A moment hierarchy for spins 1/2 on a Möbius ladder with 12 rungs

All 24 sites have spin s = 1/2. H = Σ J Sᵢ·Sⱼ over 36 bonds:
J = 1 on the path 1–2–…–24, 1–13, 1–24, 2–14, 3–15, 4–16, 5–17, 6–18, 7–19, 8–20, 9–21, 10–22, 11–23, 12–24
It has 1.7×10⁷ states and 48 site symmetries. Enclose its ground-state energy E₀.

Bounds are rounded outwards (lower ones down, upper ones up), and μ is rounded up. Gaps and percentages come from the printed bounds.

Luttinger–Tisza. The matrix J has det(x − J) = x²(x + 1)(x − 1)²(x − 2)²(x − 3)(x² − 2x − 2)²(x² + 2x − 1)²(x⁴ + 4x³ + 2x² − 4x − 2)². Its lowest eigenvalue is about −2.9319 (2-fold), so J + μ ⪰ 0 for μ = 2.932. Then H + ½Σ μSᵢ² is a sum of squares, and E₀ ≥ −½Σ μ s(s+1) = −½(24×2.932×0.75) ≥ −26.388. With s² instead, unentangled states have ⟨H⟩ ≥ −8.796.

Or split H into solvable pieces and their symmetry images, and add up the minima. S(A) sums the spins on the sites A:
  0.5 S₁·S(2,13,24) ≥ −0.5×(1/2)×(3/2 + 1) = −0.625 [24 images]
Pairs in several pieces get their full J: 2×0.5 = 1 on 1–2, 1–13 (and pairs equivalent by symmetry). So E₀ ≥ −24×0.625 = −15. Luttinger–Tisza's optimum would make 0.5 S₁·S(2,13,24) ≈ −1.10, below its minimum.

Singlets on 1–24, 2–14, 3–15, 4–16, 5–17, 6–18, 7–19, 8–20, 9–21, 10–22, 11–23, 12–13 give E₀ ≤ −12×0.75 = −9.

Matrix-product states of spin 0 keeping 10, 30 and 100 multiplets (2 s) certify E₀ ≤ −13.847, −13.864 and −13.864. From below, minimize ⟨H⟩ over moments that obey ⟨O†O⟩ ≥ 0 for O in a growing span of operators, and two commutator conditions that any ground state meets. Quadratics are Sᵢ·Sⱼ, Sᵢ×Sⱼ and the symmetric traceless tensors SᵢᵃSⱼᵇ. Gaps are relative to the best trial energy, −13.864:
  the identity and the 24 spins, which is Luttinger–Tisza with the best μ (12 moments, <0.1 s): E₀ ≥ −26.387, gap 90%
  + quadratics on the 36 bonds (74 moments, 0.1 s): E₀ ≥ −14.387, gap 3.8%
  + quadratics on 84 pairs within distance 2 (241 moments, 0.3 s): E₀ ≥ −14.251, gap 2.8%
  + quadratics on all 276 pairs (774 moments, 3 s): E₀ ≥ −14.002, gap 1.0%
  + ⟨[H, Sᵢ·Sⱼ×Sₖ]⟩ = 0 (774 moments, 3 s): E₀ ≥ −13.995, gap 0.94%
  + ⟨[O†, [H, O]]⟩ ≥ 0 (774 moments, 9 s): E₀ ≥ −13.947, gap 0.60%
  + Sᵢ(Sⱼ·Sₖ) and Sᵢ·Sⱼ×Sₖ on connected sites (1458 moments, 13 s): E₀ ≥ −13.887, gap 0.17%
So −0.5787 ≤ E₀/24 ≤ −0.5776. Entanglement gains at least −8.796 + 13.864 = 5.068, and the enclosure's width, 0.023, is 0.45% of that.

The quadratics gain 12.385 in reaching −14.002. That bound falls to −14.146 (1% of the gain lost) without Sᵢ·Sⱼ, falls to −14.081 (under 1% of the gain lost) without Sᵢ×Sⱼ and falls to −14.015 (under 1% of the gain lost) without the tensors.

Uncertified mean ⟨Sᵢ·Sⱼ⟩ in the last relaxation (trial state in brackets), for 204 of the 276 pairs:
  distance 1: −0.350 (−0.348) on 24 pairs like 1–2, −0.457 (−0.459) on 12 pairs like 1–13
  distance 2: 0.141 (0.137) on 24 pairs like 1–3, 0.212 (0.211) on 24 pairs like 1–12
  distance 3: −0.089 (−0.084) on 24 pairs like 1–4, −0.144 (−0.139) on 24 pairs like 1–11
  distance 4: 0.051 (0.045) on 24 pairs like 1–5
  distance 5: −0.024 (−0.021) on 24 pairs like 1–6
  distance 6: −0.0001 (−0.0001) on 24 pairs like 1–7
The pieces' gap of 8.2% arises as the trial state's unrounded correlations give 0.5 S₁·S(2,13,24) ≈ −0.58 against −0.625.

With ⟨H⟩ at most the trial energy, quadratics and commutators certify that in any ground state ⟨Sᵢ·Sⱼ⟩, averaged over the 24 pairs like 1–2, is in [−0.373, −0.339], below the unentangled limit −0.25. Likewise S(S+1) ≤ 0.8, so the total spin is 0.